Closed-form bounds for a C₁₈H₁₄ hydrocarbon with three hexagons in the Hubbard model

The molecule is C₁₈H₁₄, with the SMILES C=Cc1ccc2ccc3cccc(C=C)c3c2c1. Its 18 carbons, numbered in that order, have one π orbital each, and the 20 bonds are 1–2–…–15, 16–17–18, 3–18, 6–17, 9–16 and 13–16. The Hamiltonian is H = −t Σ hᵢⱼ + U Σ nᵢ↑nᵢ↓, where hᵢⱼ = Σσ (c†ᵢσ cⱼσ + h.c.) hops along a bond. Here t = 1 and U = 2.4, so energies are in units of t.

We bracket E₀, the lowest energy of this finite lattice model with 18 π electrons, from the bond graph and its spectrum. Working figures are rounded, while bounds come from interval arithmetic.

Bounds are rounded outwards (lower ones down, upper ones up), and working figures to the nearest. Gaps and percentages come from the printed bounds, and a percentage after “at least” is rounded down.

The graph is bipartite, with the nine atoms 1, 3, 5, 7, 9, 11, 13, 15 and 17 on one sublattice and nine on the other, so by Lieb's theorem the ground state has spin 0. Its adjacency matrix A has no zero eigenvalues, and the eigenvalues are ±x, where y = x² solves y⁹ − 20y⁸ + 162y⁷ − 694y⁶ + 1722y⁵ − 2545y⁴ + 2216y³ − 1082y² + 266y − 25 = 0. So x = 2.48346, 2.08304, 1.73442, 1.51143, 1.26654, 1.12427, 0.83073, 0.63174 and 0.49339. Dropping the repulsion gives E₀ ≥ −2Σx ≥ −24.319.

At half filling the repulsion equals 1.2Σ(nᵢ − 1)². Shared equally among each atom's bonds, it leaves 20 dimers, whose lowest states are singlets at w/2 − √(w²/4 + 4), with w the mean of 2.4/degree over the two ends.

degrees | bonds | w | energy ≥
1 and 2 | 2 | 9/5 | −1.2932
2 and 2 | 4 | 6/5 | −1.4881
2 and 3 | 10 | 1 | −1.5616
3 and 3 | 4 | 4/5 | −1.6397

These add up to −30.7136, worse than dropping the repulsion. Give each atom all of its repulsion and half of each hop. Its d neighbours act as one orbital with hopping √d/2, so that star's lowest energy is 0.6 − √(0.36 + d). With two of degree 1, 10 of degree 2 and six of degree 3, E₀ ≥ −2×0.5662 − 10×0.9363 − 6×1.2331 = −17.8940.

Langer and Mattis's bound splits H − 10.8 by spin, into two copies of Tσ + 0.6Σsᵢ(nᵢσ − ½), where Tσ is one spin's hopping and sᵢ = 2nᵢ,−σ − 1 = ±1 is conserved. With s the diagonal matrix of those signs, each is at least −½tr√(A² + 0.36 − 0.6(As + sA)). Changing sign on one sublattice reverses only the last term, so by concavity it can be dropped:
E₀ ≥ 10.8 − tr√(A² + 0.36) ≈ 10.8 − 2(2.5549 + 2.1677 + 1.8353 + 1.6262 + 1.4015 + 1.2744 + 1.0247 + 0.8713 + 0.7768) = −16.2656, and the certified bound is E₀ ≥ −16.266.

For upper bounds, let the two spins fill the negative levels of −A with opposite staggered potentials ±Δ. At Δ = 0.4, with ω = √(x² + Δ²), each eigenvalue ±x contributes −x²/ω to the hopping energy and Δ/ω to the total staggered moment.

x | eigenvalues | ω | x²/ω | Δ/ω
2.48346 | 2 | 2.5155 | 2.4518 | 0.1590
2.08304 | 2 | 2.1211 | 2.0457 | 0.1886
1.73442 | 2 | 1.7799 | 1.6901 | 0.2247
1.51143 | 2 | 1.5635 | 1.4611 | 0.2558
1.26654 | 2 | 1.3282 | 1.2077 | 0.3012
1.12427 | 2 | 1.1933 | 1.0592 | 0.3352
0.83073 | 2 | 0.9220 | 0.7485 | 0.4338
0.63174 | 2 | 0.7477 | 0.5338 | 0.5350
0.49339 | 2 | 0.6352 | 0.3832 | 0.6297

The hopping energy is −23.1622, and the moment per atom is m = 0.34033. Each atom's double occupancy is (1 − mᵢ²)/4, and uneven moments only lower the total, so this spin-density wave's repulsion is at most 10.8(1 − m²) ≈ 9.5491, and E₀ ≤ −13.613. A self-consistent unrestricted determinant reaches −13.669, with |n↑ − n↓| = 0.61 (15), 0.60 (1), 0.46 (2), 0.45 (14), 0.41 (18), 0.39 (10, 12), 0.38 (8), 0.37 (5, 7), 0.36 (4), 0.33 (11), 0.31 (13), 0.30 (3), 0.29 (16), 0.26 (6, 17) and 0.25 (9) on the atoms in brackets.

The free determinant Φ can also be mixed with Σ(nᵢ↑ − ½)(nᵢ↓ − ½)Φ. Φ's bond orders pᵢⱼ = (sign A)ᵢⱼ are 0.908 (1–2), 0.411 (2–3), 0.567 (3–4), 0.642 (3–18), 0.722 (4–5), 0.566 (5–6), 0.514 (6–7), 0.533 (6–17), 0.770 (7–8), 0.507 (8–9), 0.570 (9–10), 0.549 (9–16), 0.696 (10–11), 0.639 (11–12), 0.637 (12–13), 0.419 (13–14), 0.538 (13–16), 0.903 (14–15), 0.470 (16–17) and 0.599 (17–18). Before rounding, they have Σp⁴ = 3.710 over all pairs and Σp³ = 5.187 over bonds. By Wick's theorem the new state has norm² v = (18 + 2×3.710)/16 = 1.589, and lies (24.318 + 2×5.187)/(4v) = 5.458 above Φ. This two-state mixture has about −13.518 + 2.729 − √(2.729² + 5.76v), and gives E₀ ≤ −14.863.

With the two-state mixture, −16.266 ≤ E₀ ≤ −14.863, a gap of 9.4% of that state's binding energy from separate atoms. A matrix-product state of bond dimension 200 reaches −15.354, so at least 34% of that gap is on the upper side. The ground state is also a trial state at any other U′, with energy E₀ + (U′ − 2.4)D, where D = Σ⟨nᵢ↑nᵢ↓⟩. Langer and Mattis's bound is −20.343 at U′ = 1 and −12.244 at U′ = 4.5, so (−12.244 + 15.354)/2.1 ≤ D ≤ (−15.354 + 20.343)/1.4. The mean double occupancy D/18 therefore lies between 0.082 and 0.198.